Confinement by zero-point motion across flat valleys

(a) A particle in three dimensions has H = −∇² + V with V = x²z²/2 + y²z²/2 (ħ²/2m = 1). E₀ is its lowest energy. V vanishes along every axis. Show that the spectrum is discrete all the same, and enclose E₀.
(b) As in (a), with V = 2x²z² + y²z²/2.
(c) As in (a), with V = 18x²z² + y²z²/2.

Bounds are rounded outwards (lower ones down, upper ones up), and the constant 1.018 is rounded down. Percentage gaps come from the rounded numbers as printed.

(a) Split each term 2kx²y² of V into equal halves. One borrows a share s of y's kinetic energy, with −s∂²/∂y² + kx²y² ≥ √(sk)|x|, and the other borrows likewise from x. What is left separates, and −μ∂²/∂x² + g|x| ≥ 1.018(μg²)^(1/3) by the first zero of Ai′. That operator has a discrete spectrum, so H has too.

Let x lend 4/9, y lend 4/9 and z lend 1/4 to each term that contains it. Then
  x: μ = 1 − (4/9) = 5/9, g = √((1/4)·(1/4)) = 1/4, μg² = 5/144
  y: μ = 1 − (4/9) = 5/9, g = √((1/4)·(1/4)) = 1/4, μg² = 5/144
  z: μ = 1 − 2(1/4) = 1/2, g = √((4/9)·(1/4)) + √((4/9)·(1/4)) = 1/3 + 1/3 = 2/3, μg² = 2/9
so E₀ ≥ 1.018[(5/144)^(1/3) + (5/144)^(1/3) + (2/9)^(1/3)] > 1.280.

Upper bound. Let ψ² be Gaussian with variances (α, β, δ) and mean 0, so that its kinetic energy is 1/(4α) + 1/(4β) + 1/(4δ). Here ⟨V⟩ = αδ/2 + βδ/2. With α = 1, β = 1 and δ = 1/2, E₀ ≤ (1/4 + 1/4 + 1/2) + (1/4 + 1/4) = 3/2 = 1.5.

So 1.280 ≤ E₀ ≤ 1.500, a gap of 15% of the upper bound.

(b) Let x lend 9/16, y lend 9/16 and z lend 1/4 to each term that contains it. Then
  x: μ = 1 − (9/16) = 7/16, g = √((1/4)·1) = 1/2, μg² = 7/64
  y: μ = 1 − (9/16) = 7/16, g = √((1/4)·(1/4)) = 1/4, μg² = 7/256
  z: μ = 1 − 2(1/4) = 1/2, g = √((9/16)·1) + √((9/16)·(1/4)) = 3/4 + 3/8 = 9/8, μg² = 81/128
so E₀ ≥ 1.018[(7/64)^(1/3) + (7/256)^(1/3) + (81/128)^(1/3)] > 1.66.

Upper bound. Here ⟨V⟩ = 2αδ + βδ/2. With α = 1/2, β = 1 and δ = 1/2, E₀ ≤ (1/2 + 1/4 + 1/2) + (1/2 + 1/4) = 2.

So 1.66 ≤ E₀ ≤ 2.00, a gap of 17% of the upper bound.

(c) Let x lend 9/16, y lend 1/4 and z lend 1/4 to each term that contains it. Then
  x: μ = 1 − (9/16) = 7/16, g = √((1/4)·9) = 3/2, μg² = 63/64
  y: μ = 1 − (1/4) = 3/4, g = √((1/4)·(1/4)) = 1/4, μg² = 3/64
  z: μ = 1 − 2(1/4) = 1/2, g = √((9/16)·9) + √((1/4)·(1/4)) = 9/4 + 1/4 = 5/2, μg² = 25/8
so E₀ ≥ 1.018[(63/64)^(1/3) + (3/64)^(1/3) + (25/8)^(1/3)] > 2.86.

Upper bound. Here ⟨V⟩ = 18αδ + βδ/2. With α = 1/4, β = 3/2 and δ = 1/4, E₀ ≤ (1 + 1/6 + 1) + (9/8 + 3/16) = 167/48 < 3.48.

So 2.86 ≤ E₀ ≤ 3.48, a gap of 18% of the upper bound.